Spin conditions in density-matrix bounds: SCl⁺, (8e, 6o)

The bond length is set to 1.90 Å. H is the Coulomb Hamiltonian of 8 electrons in the 6 natural orbitals of a CASSCF/cc-pVDZ solution, averaged equally over ³A₂ and ¹A₁, with 12 inner orbitals (8 a₁, 2 b₁, 2 b₂) kept full. This finite model is defined by its integrals in double precision, and its lower bounds say nothing about the continuum.

Orbitals (C2v labels; main atomic weights):
1 (b₁), 2 (b₂): π; Cl 3p 76%, S 3p 23%
3 (a₁): σ; Cl 3p 56%, S 3p 40%
4 (b₁), 5 (b₂): π*; S 3p 77%, Cl 3p 23%
6 (a₁): σ*; S 3p 47%, Cl 3p 36%

The determinant Φ with occupations |222110⟩ and unpaired spins up lies at −856.6559 hartree. E is H's lowest triplet eigenvalue, in millihartree (mEh) from there, and −E will be called the correlation energy. How much does each way of imposing the spin tighten the lower bound, and can the bounds order the triplet and the singlet of this H?

Energy bounds are rounded outwards (lower ones down, upper ones up). The gaps and percentages that follow come from the printed numbers.

⟨H⟩ is linear in the one- and two-electron density matrices (the moments), so its minimum under conditions that every state obeys is a lower bound, here certified in interval arithmetic. The minimizing moments are called the optimum. With annihilators a, occupations n = a†a and their total N, ⟨B†B⟩ ≥ 0 for any linear combination B of monomials aa (D), a†a† (Q) or a†a (G). For aaa (T1) or a†aa (T2), the three-electron terms cancel in ⟨B†B + BB†⟩ ≥ 0. T2′ is ⟨B†B + CC†⟩ ≥ 0, where C is of type a†aa and B adds single annihilators to it.

Full CI (28 ³A₂ functions) gives a state Ψ with the leading weights |222110⟩ 0.959, |121211⟩ 0.010, |211121⟩ 0.010, |220112⟩ 0.0083, |112220⟩ 0.0068, |221111⟩ 0.0014 and occupations 1.979, 1.979, 1.959, 1.020, 1.020, 0.043. Ψ proves E ≤ −43.599 and is numerically exact, so a lower bound's gap to that is its own slack. The lowest singlet (¹A₁, led by |222200⟩ 0.472, |222020⟩ 0.472) is at most −8.537 and the lowest quintet (⁵B₁, led by |212111⟩ 0.958, |112211⟩ 0.035) is at most 263.3.

With only ⟨X(N − 8)⟩ = 0, for X = 1 or a†a, every spin is admitted. ⟨X(S_z − 1)⟩ = 0 admits every S ≥ 1. ⟨S²⟩ = 2 on spin-averaged moments admits mixtures, such as 2/3 singlet and 1/3 quintet (2/3×0 + 1/3×6 = 2). Those trial states give 2/3×(−8.537) + 1/3×263.3 ≈ 82.1, which is above E, so this mixture does no harm. One can also fix ⟨S²⟩ together with any S_z of the triplet. In the top component, S_z = 1, which is Ψ's and has 5 ↑ and 3 ↓ electrons, ⟨S₋S₊⟩ = 2 − 1×2 = 0, so ⟨XS₊⟩ = 0 as well.

Lower bounds on E, with gaps over the correlation energy:
imposed | moments | DQG | DQG+T1 | DQG+T1+T2′ | seconds | ⟨S²⟩ at DQG
no spin | 120 | −47.40 (8.7%) | −46.22 (6.0%) | −44.056 (1.0%) | 0.1/0.3/0.8 | 1.97
S², averaged | 120 | −46.78 (7.3%) | −45.90 (5.3%) | −44.056 (1.0%) | 0.2/0.3/0.7 | 2.00
S_z = 1 alone | 276 | −44.648 (2.4%) | −44.404 (1.8%) | −43.799 (0.46%) | 0.3/0.6/2.6 | 2.00
S², S_z = 0 | 276 | −46.53 (6.7%) | −45.76 (5.0%) | −43.982 (0.88%) | 0.3/0.6/2.4 | 2.00
S², S_z = 1, S₊ | 276 | −44.644 (2.4%) | −44.400 (1.8%) | −43.782 (0.42%) | 0.3/0.4/2.0 | 2.00

The top component closes 67% of the averaged DQG gap.

Even in the top component, the DQG optimum violates T1, for example on orbitals 1, 2 [π], 3 [σ] and 6 [σ*]. Take B₁ = a₃↓a₂↓a₂↑, B₂ = a₃↓a₁↓a₁↑ and B₃ = a₆↓a₆↑a₃↓ (braces are anticommutators).
rounded mean of | Ψ | DQG
{B₁†, B₁} = n₂↑n₂↓n₃↓ + (1−n₂↑)(1−n₂↓)(1−n₃↓) = 1 − n₂↑ − n₂↓ − n₃↓ + n₂↑n₂↓ + n₂↑n₃↓ + n₂↓n₃↓ | 0.9665 | 0.9646
{B₂†, B₂} = n₁↑n₁↓n₃↓ + (1−n₁↑)(1−n₁↓)(1−n₃↓) | 0.9665 | 0.9646
{B₃†, B₃} = n₃↓n₆↑n₆↓ + (1−n₃↓)(1−n₆↑)(1−n₆↓) | 0.0010 | 0.0005
{B₁†, B₂} = [n₃↓ + (1−n₃↓)]a†₂↑a†₂↓a₁↓a₁↑ = a†₂↑a†₂↓a₁↓a₁↑ | 0.0005 | 0.0005
{B₁†, B₃} = [n₃↓ + (1−n₃↓)]a†₂↑a†₂↓a₆↓a₆↑ = a†₂↑a†₂↓a₆↓a₆↑ | −0.0212 | −0.0227
{B₂†, B₃} = [n₃↓ + (1−n₃↓)]a†₁↑a†₁↓a₆↓a₆↑ = a†₁↑a†₁↓a₆↓a₆↑ | −0.0212 | −0.0227
For B = B₁ + B₂ + 30B₃, the last column gives ⟨B†B + BB†⟩ = 0.9646 + 0.9646 + 900×0.0005 + 2×0.0005 − 60×0.0227 − 60×0.0227 = −0.3438, against 0.2900 in Ψ. Alone, this 3×3 block gives E ≥ −44.585, closing 5.6% of the gap.

There too, the DQG optimum violates T2, for example on orbitals 1 [π], 3 [σ], 4 [π*] and 6 [σ*]. Take B₁ = a†₆↑a₃↓a₁↓ and B₂ = a†₁↑a₄↓a₁↓.
rounded mean of | Ψ | DQG
{B₁†, B₁} = n₁↓n₃↓(1−n₆↑) + (1−n₁↓)(1−n₃↓)n₆↑ = n₆↑ + n₁↓n₃↓ − n₁↓n₆↑ − n₃↓n₆↑ | 0.95952 | 0.95735
{B₂†, B₂} = (1−n₁↑)n₁↓n₄↓ + n₁↑(1−n₁↓)(1−n₄↓) | 0.00017 | 0.00002
{B₁†, B₂} = [n₁↓ + (1−n₁↓)]a†₁↑a†₃↓a₆↑a₄↓ = a†₁↑a†₃↓a₆↑a₄↓ | 0.01266 | 0.01478
In the last column the cross term's size exceeds the Cauchy–Schwarz limit √(0.95735×0.00002) = 0.00438. For B = B₁ − 41B₂, ⟨B†B + BB†⟩ = 0.95735 + 1681×0.00002 − 82×0.01478 = −0.22099, against 0.20717 in Ψ. Alone, this 2×2 block gives E ≥ −44.637, closing 0.7% of the gap.

With averaged moments, the DQG optimum violates T1, for example on orbitals 3 [σ] and 6 [σ*]. For B = a₆↑a₃↓a₃↑, {B†, B} = n₃↑n₃↓n₆↑ + (1−n₃↑)(1−n₃↓)(1−n₆↑) = 1 − n₃↑ − n₃↓ − n₆↑ + n₃↑n₃↓ + n₃↑n₆↑ + n₃↓n₆↑ has the mean 0.0010 in the averaged Ψ, but −0.0010 in that optimum.

The singlet is bounded with averaged moments and ⟨S²⟩ = 0. With the top component's bounds and the two trial energies, that encloses its height above the triplet.
conditions | singlet ≥ | at least | at most
DQG | −11.64 | −11.64 − (−43.599) = 31.959 | −8.537 − (−44.644) = 36.107
DQG+T1 | −11.38 | −11.38 − (−43.599) = 32.219 | −8.537 − (−44.400) = 35.863
DQG+T1+T2′ | −9.013 | −9.013 − (−43.599) = 34.586 | −8.537 − (−43.782) = 35.245
DQG proves that the triplet is the lower of the two in these orbitals, and the last rung pins the splitting to a width of 0.659, or 1.9% of the trial energies' difference.